Weighted clusters for the spin-1/2 ring-exchange model on the Union Jack lattice, J = (1, 1), K = −0.2

Spins 1/2 sit on the infinite Union Jack lattice (the dual of the tiling 4.8²). Its 2D cell has two sites (A, B), and A(1,0) is A shifted by (1,0) cells. Each cell's six bonds form two symmetry classes:
class 1, J₁ = 1: A–A(1,0), A–A(0,1) (making a connected net)
class 2, J₂ = 1: A–B, A–B(1,0), A–B(0,−1), A–B(1,−1) (making a connected net)
H = Σ J Sᵢ·Sⱼ + K Σ R counts each bond once, with K = −0.2 and ħ = 1. Each cell has a term R on the ring A–A(0,1)–A(1,1)–A(1,0). It is the cyclic permutation of the four spins plus its inverse. Bound the ground-state energy per site, e.

Bounds are rounded outwards (lower ones down, upper ones up), and a tiny safety margin can shift even round values. Unless stated otherwise, gaps and percentages come from the printed numbers.

Let c₁, c₂ be the means of ⟨S·S⟩ over each class and r that of ⟨R⟩ over the rings. Then e = c₁ + 2c₂ − 0.1 r. One bond has S·S = −3/4, 1/4 at total spin 0, 1, with levels −0.75, 0.25. R lies between −2 and 2. Term by term, e ≥ −3 × 0.75 − (1/2) × 0.4 = −2.4500.

Any state bounds e from above. These repeat a unit along the given cell vectors, perhaps with commuting or disjoint gates on top, so that interval arithmetic can evaluate them on the infinite lattice.
optimized unit | repeated by | e ≤
two unentangled spins | (1,0) (0,1) | −0.45 + 10⁻⁶
one 16-site cluster | (2,2) (2,−2) | −0.5859
one 16-site cluster joined by three 4-site gates | (2,2) (2,−2) | −0.6226

For Anderson's cluster bound, spread one cell's total couplings, 2 for c₁, 4 for c₂ and −0.2 for r, over the matching terms in a cluster, to make an operator W. Averaged over its symmetry copies, ⟨W⟩ = 2e in the ground state, so e ≥ λ/2 for its lowest eigenvalue λ. The weights can be tuned, and other terms added with weights that cancel over equivalent places, since neither changes that average. These are six of 50 clusters tried with tuned weights, each the best trade-off of bound and simplicity in its size range, except V, picked as a weaker contrast:
I, a triangle with four of its eleven neighbours: A, B, A(0,1), A(−1,0), A(−1,1), A(1,0), A(1,1)
II, a class-1 bond with seven of its twelve neighbours: A, A(1,0), B(1,0), B(1,−1), A(0,1), A(0,−1), A(1,1), A(1,−1), A(2,0)
III, B with its four neighbours and six further sites: B, A(−1,1), A, A(−1,0), A(0,1), B(−1,0), B(0,1), A(−2,0), A(0,2), A(−2,1), A(−1,2)
IV, A with its eight neighbours and four further sites: A, B, B(1,0), B(0,−1), B(1,−1), A(1,0), A(−1,0), A(0,1), A(0,−1), A(1,1), A(1,−1), A(−1,1), A(−1,−1)
V, B with its four neighbours and eight further sites: B, A, A(−1,0), A(0,1), A(−1,1), B(1,0), B(−1,0), B(0,1), B(0,−1), B(1,1), B(1,−1), B(−1,1), B(−1,−1)
VI, A with its eight neighbours and five further sites: A, A(−1,0), B, B(0,−1), A(0,1), A(0,−1), A(1,0), B(1,0), B(1,−1), A(−1,1), A(−1,−1), A(−2,0), A(1,1), A(1,−1)

The table has certified lower bounds on e, with the number of free weights in brackets. The gap is from a row's best bound to the best trial state's energy, relative to 0.5976, that state's depth below the infinite-temperature energy −0.025.
cluster | sites | bonds by class | equal weights | tuned weights | added pair terms | added four-site terms | gap | seconds
I | 7 | 7+4 | −0.8975 | −0.6941 (6) | −0.6879 (7) | −0.6838 (22) | 10% | 0.1
II | 9 | 8+8 | −0.7741 | −0.6854 (7) | −0.6832 (14) | −0.6752 (108) | 8.8% | 2
III | 11 | 10+12 | −0.6848 | −0.6729 (11) | −0.6673 (22) | not run | 7.5% | 0.8
IV | 13 | 12+16 | −0.6764 | −0.6611 (3) | −0.6551 (6) | −0.6530 (53) | 5.1% | 10
V | 13 | 4+16 | −0.7783 | −0.7001 (2) | −0.7001 (6) | −0.7001 (53) | 13% | 2
VI | 14 | 13+16 | −0.7277 | −0.6609 (15) | −0.6517 (39) | not run | 4.9% | 8
On VI, tuned weights close 64% of the gap from −0.7277 and added pair terms 8.8%. The 11 sites of III beat the 13 of V by 0.0328.

Number the sites of IV from 1 to 13. Each row's terms share its weight evenly.
for | terms | equal weight | mean in a ground state of that W | tuned weight
c₁ | 1–6, 1–7, 1–8, 1–9 | 2/3 | 0.231 | 0.7
c₁ | 6–10, 6–11, 7–12, 7–13, 8–10, 8–12, 9–11, 9–13 | 4/3 | 0.227 | 1.3
c₂ | 1–2, 1–3, 1–4, 1–5 | 1 | −0.306 | 1.787
c₂ | 2–7, 2–8, 3–6, 3–8, 4–7, 4–9, 5–6, 5–9 | 2 | −0.368 | 1.436
c₂ | 2–12, 3–10, 4–13, 5–11 | 1 | −0.400 | 0.777
r | 1–8–10–6, 7–12–8–1, 9–1–6–11, 13–7–1–9 | −0.2 | 1.833 | −0.2
Equal weights let c₂ be −0.400 on 2–12 but −0.306 on the equivalent 1–2. Tuning gives these two terms the weights 0.19 and 0.45, and both means become −0.345 in a mixture of the tuned W's lowest states. For total Sᶻ = 1/2, 3/2, 5/2, 7/2, 9/2, W's lowest levels are −1.3221, −1.3221, −1.3221, −0.9975, −0.5877, and no other sector goes below the least of them. With these rounded weights, interval Cholesky factorization proves W ≥ −1.3221, so e ≥ −0.6611.

That optimum still tells apart operators that the lattice makes equivalent. Added terms equalize the sets (a) and (b) in turn, each the best of up to four tried, using two of the three further free weights.
set | added terms | mean just before its turn | weight
(a) | S·S on 1–10, 1–11, 1–12, 1–13 | 0.182 | −0.29
(a) | S·S on 6–8, 6–9, 7–8, 7–9 | 0.228 | 0.29
(b) | S·S on 6–7, 8–9 | 0.192 | −0.08
(b) | S·S on 10–11, 10–12, 11–13, 12–13 | 0.223 | 0.08
The six earlier weights are now 0.78, 1.22, 1.88, 1.44, 0.68, −0.2. With this rounding, W ≥ −1.3108, so e ≥ −0.6554, a gain of 0.0057. With unrounded weights, the two steps bring 82% and 18% of the gain. The table's −0.6551 comes from a separate certificate, with all six free weights tuned to seven decimals.

The best lower bound is the table's entry for VI with added pair terms, whose certificate isn't printed. So −0.6517 ≤ e ≤ −0.6226, which is 0.1726 to 0.2017 below the unentangled state's −0.45. Diagonalizing 20 sites with periods (3,−1) (1,3) gives an uncertified −0.6489.
uncertified mean | optimum of cluster VI | best trial state | difference × coefficient in e
c₁ | 0.1955 | 0.1945 | −0.0010
c₂ | −0.3403 | −0.3305 | 0.0196
r | 1.6645 | 1.5612 | 0.0103
The last column adds up to 0.0289, which differs from cluster VI's gap of 0.0291 owing to rounding.

Retuning cluster IV, without added terms, at other values of K gives these bounds, beside its uncertified means:
K | e ≥ | c₁ | c₂ | r
−0.8 | −1.2228 | 0.24 | −0.35 | 1.93
−0.6 | −1.0313 | 0.24 | −0.35 | 1.90
−0.4 | −0.8425 | 0.23 | −0.35 | 1.87
0 | −0.5954 | −0.14 | −0.23 | −0.37
0.2 | −0.6571 | −0.16 | −0.21 | −0.77
0.6 | −0.8530 | −0.17 | −0.17 | −1.13
Used as a trial state at another K, the original ground state has energy e + (0.5 r)(K + 0.2), which can't be below that row's bound. Since e ≤ −0.6226, K = 0 gives r ≥ (−0.5954 + 0.6226)/0.1 ≥ 0.272.